Ground-state bootstrap of a Kerr oscillator with two- and three-photon driving

A bosonic mode a has, with no cut-off on the number of quanta,
  H = a†²a² + 2a†a + 2(a†² + a²) − 0.5(a†³ + a³).
Bound its lowest eigenvalue E₀ on both sides.

Bounds, including derived ones, are rounded outwards (lower ones down, upper ones up). Widths and growth factors come from the printed numbers, and keep two significant digits.

Means are taken in a ground state, averaged over complex conjugation, so they are real. The equation of motion is
  [a, H] = 2a†a² − 1.5a†² + 4a† + 2a
For y(m, n) = ⟨a†ᵐaⁿ⟩, stationarity is the recursion
  2(m − n) y(m + 1, n + 1) + 1.5n y(m + 2, n − 1) − 1.5m y(m − 1, n + 2) − 4n y(m + 1, n − 1) + (m − n)(m + n + 1) y(m, n) + 4m y(m − 1, n + 1) + 1.5n(n − 1) y(m + 1, n − 2) − 1.5m(m − 1) y(m − 2, n + 1) − 2n(n − 1) y(m, n − 2) + 2m(m − 1) y(m − 2, n) + 0.5n(n − 2)(n − 1) y(m, n − 3) − 0.5m(m − 2)(m − 1) y(m − 3, n) = 0
Some of its first cases, as ⟨[O, H]⟩ = 0, are
  O = a: 2⟨a†a²⟩ − 1.5⟨a²⟩ + 6⟨a⟩ = 0
  O = a²: 4⟨a†a³⟩ − 3⟨a†a²⟩ + 6⟨a²⟩ + 8⟨a†a⟩ − 3⟨a⟩ + 4 = 0
  O = a†a²: 2⟨a†²a³⟩ + 1.5⟨a⁴⟩ − 3⟨a†a³⟩ − 4⟨a³⟩ + 12⟨a†a²⟩ − 3⟨a²⟩ + 4⟨a⟩ = 0
  O = a³: 6⟨a†a⁴⟩ − 4.5⟨a†²a²⟩ + 12⟨a³⟩ + 12⟨a†a²⟩ − 9⟨a†a⟩ + 12⟨a⟩ − 3 = 0
No operator lowers the ground energy, so ⟨O†[H, O]⟩ ≥ 0:
  O = a: −2⟨a†²a²⟩ + 1.5⟨a³⟩ − 4⟨a²⟩ − 2⟨a†a⟩ ≥ 0
  O = a†: 2⟨a†²a²⟩ − 1.5⟨a³⟩ + 4⟨a²⟩ + 6⟨a†a⟩ + 2 ≥ 0
  O = a†a: 4.5⟨a³⟩ − 8⟨a²⟩ ≥ 0
  O = a²: −4⟨a†³a³⟩ + 3⟨a†a⁴⟩ − 8⟨a†a³⟩ − 6⟨a†²a²⟩ + 3⟨a³⟩ − 4⟨a²⟩ ≥ 0
  O = a†²: 4⟨a†³a³⟩ − 3⟨a†a⁴⟩ + 8⟨a†a³⟩ + 30⟨a†²a²⟩ − 9⟨a³⟩ + 20⟨a²⟩ + 48⟨a†a⟩ + 12 ≥ 0

For a short certificate, H equals −2.3 + v†Gv, where the positive pivots of G's Gaussian elimination show that it is a sum of squares:
  v = (a², a†a, a, a†, 1), G = [0.992825, 0, −0.1311, −0.5, 1.147; 0, 0.007175, 0.07674, 0.05436, 0.02525; −0.1311, 0.07674, 1.133225, 0.853, 0.244; −0.5, 0.05436, 0.853, 0.8091, −0.29836; 1.147, 0.02525, 0.244, −0.29836, 1.4909], pivots ≈ 0.99, 0.0072, 0.30, 0.0023, 0.023
So E₀ ≥ −2.3.

By themselves, squares O†O with O above degree 2 add nothing, since their leading terms can't cancel. They count in the rows that impose both ⟨O†O⟩ ≥ 0 and ⟨O†[H, O]⟩ ≥ 0. The table has the least and greatest ⟨H⟩ that the constraints allow, for all O up to a degree, from exactly checked semidefinite duals. The width between them is relative to 0.729, the best upper bound's gain over the best coherent state, whose energy is about −1.339.

constraints | free moments | lower | upper | width | seconds
squares only | 8 | −2.263 | none | — | 0.01
both, degree 2 | 8 | −2.263 | −1.522 | 1.0 | 0.03
both, degree 3 | 11 | −2.0702 | −1.875 | 0.27 | 0.06
both, degree 4 | 14 | −2.067956398 | −2.06721 | 0.0010 | 0.09
both, degree 5 | 17 | −2.067956357 | −2.067956356 | 1.4×10⁻⁹ | 0.2

A trial state with 70 oscillator states gives E₀ ≤ −2.067956356. With constraints left out at degree 4, each bound's distance from the opposite end of the best interval, [−2.067956357, −2.067956356], grows by the factor in brackets:

restriction | lower | upper
O above degree 2 only annihilates | −2.127 (×1.4×10⁶) | −1.812 (×340)
O above degree 2 has at most one creation operator | −2.067993 (×870) | −1.993 (×100)
⟨O†[H, O]⟩ ≥ 0 only to degree 3, stationarity kept | −2.0679588 (×58) | −2.0622 (×7.7)
⟨O†O⟩ only to degree 3 | −2.06813 (×4100) | −1.962 (×140)

With ⟨H⟩ at most the trial state's energy, the constraints bound other means, beside uncertified values.

mean of | certified at degree 4 | an optimum with squares only
a†a | [0.89216, 0.89218] | 1.04
a†²a² | [1.71146, 1.71147] | 2.05
a† + a | [−0.38155, −0.38154] | −0.52
a†² + a² | [−2.25119, −2.25118] | −2.63

The best coherent state, rounded to a = −0.2 + 1.1i, gives E₀ ≤ −1.335. On the Fock states |0⟩, |1⟩, |2⟩, |3⟩, |4⟩,
  H = [0, 0, 2√2, −0.5√6, 0; 0, 2, 0, 2√6, −√6; 2√2, 0, 6, 0, 4√3; −0.5√6, 2√6, 0, 12, 0; 0, −√6, 4√3, 0, 20],
and the vector (1, −0.02, −0.52, 0.1, 0.17) gives E₀ ≤ −1.59. The ratio ⟨a†²a²⟩/⟨a†a⟩² is in [2.1501, 2.1503], so the quanta are bunched. The variance of a + a† is in [0.3875, 0.3877], below the vacuum's 1.